Young-diagram inequalities for the SU(4) orthogonal-dimer chain

For each n ∈ ℤ, the sites aₙ, bₙ, cₙ and dₙ have four states (colours), P swaps two sites, and

H = Σₙ [2 [P(aₙ, bₙ) + P(aₙ, cₙ) + P(bₙ, dₙ) + P(cₙ, dₙ)] + 3 [P(bₙ, cₙ) + P(dₙ, aₙ₊₁)]].

Bound the ground-state energy per cell, e, in exact rationals.

Bounds and percentage ranges are rounded outwards (lower ends down, upper ends up). The gap and percentages come from the printed bounds.

Averaged over n, let x = ⟨P(aₙ, bₙ) + P(aₙ, cₙ) + P(bₙ, dₙ) + P(cₙ, dₙ)⟩/4, y = ⟨P(bₙ, cₙ)⟩ and z = ⟨P(dₙ, aₙ₊₁)⟩, so that e = 8x + 3y + 3z. A block here is two groups of sites, with one coupling inside each and one between them. The sum P(A) of all swaps in a group equals Σ(column − row) over the boxes of its Young diagram, which has at most four rows and is written by row lengths. The swaps across are P(A; B) = P(A ∪ B) − P(A) − P(B), and α⊗β → γ gives the diagrams of A, B and A ∪ B. A block's lowest level, averaged over its images under the lattice's symmetries, is a linear inequality on the means, and a linear program combines these.

Single bonds give x ≥ −1, y ≥ −1 and z ≥ −1, so e ≥ −8 − 3 − 3 = −14. Such blocks of three, four, five or six gain nothing in x, y and z alone.

Bring in the uncoupled p = ⟨P(bₙ, aₙ₊₁) + P(cₙ, aₙ₊₁) + P(dₙ, bₙ₊₁) + P(dₙ, cₙ₊₁)⟩/4, which must cancel in the end:
- 3P(b₁, c₁, a₂; d₁) − P(b₁, c₁, a₂) is least for [111]⊗[1] → [1111], at 3(−6 + 3) − (−3) = −6, tied with [21]⊗[1] → [211] and [3]⊗[1] → [31], so 6x − y + 3z − 2p ≥ −6.
- P(b₁, c₁, b₂, c₂; d₁, a₂) is least for [211]⊗[2] → [2211], at −5 + 2 − 1 = −4, tied with [22]⊗[11] → [2211], [22]⊗[2] → [222] and [31]⊗[11] → [3111], so x + p ≥ −1.
Then e = (6x − y + 3z − 2p) + 2(x + p) + 4y ≥ −6 − 2 − 4 = −12. An optimal point is x = −6/7, y = −1, z = −5/7, p = −1/7.

All two-group blocks of up to six among seven consecutive sites (ordered a₁, b₁, c₁, d₁, a₂, …), with 11 unknowns, give e ≥ −189/16 = −11.8125 from 6 inequalities, a separate certificate that is not printed. The uncoupled p was picked with hindsight, by trying subsets of the means in this program's certificate.

From above, take products of antisymmetrized blocks. A swap is −1 inside one, and between blocks its mean is the chance of equal colours. Periods of 1, 2 and 3 cells were searched.
- Single sites, repeated every cell: give colour 1 to a₁, colour 2 to b₁, colour 3 to c₁ and colour 4 to d₁. Then x = 0, y = 0 and z = 0, so e ≤ 0.
- Pairs, repeated every cell: antisymmetrize b₁c₁ in colours {1, 2} and d₁a₂ in colours {3, 4}. Then x = 0, y = −1 and z = −1, so e ≤ −6.
- Up to four sites, repeated every cell: antisymmetrize a₁b₁c₁d₁ in a singlet. Then x = −1, y = −1 and z = 1/4, so e ≤ −41/4 = −10.25.

Numerically, weighted clusters of 8 sites certify e ≥ −11.521 (0.8 s for the best cluster tried), and a matrix-product state of bond dimension 32 certifies e ≤ −11.169 (3 s). The gap between the rational bounds −189/16 (from all two-group blocks) and −41/4 is 1.56, about 11% of the best upper bound's depth below the infinite-temperature energy of 3.5. By the numerical bounds, the rational lower bound's own error is 18 to 42% of that gap.

The matrix-product state has x = −0.8845, y = −1.0000, z = −0.3646 and p = 0.2545 (uncertified). Its excess over −12, which includes its own error, is the sum of each inequality's slack times its multiplier:

inequality | slack | multiplier | product
6x − y + 3z − 2p ≥ −6 | 0.0902 | 1 | 0.0902
x + p ≥ −1 | 0.3700 | 2 | 0.7400
y ≥ −1 | 0.0000 | 4 | 0.0000

These products, from the rounded means, add up to 0.8302.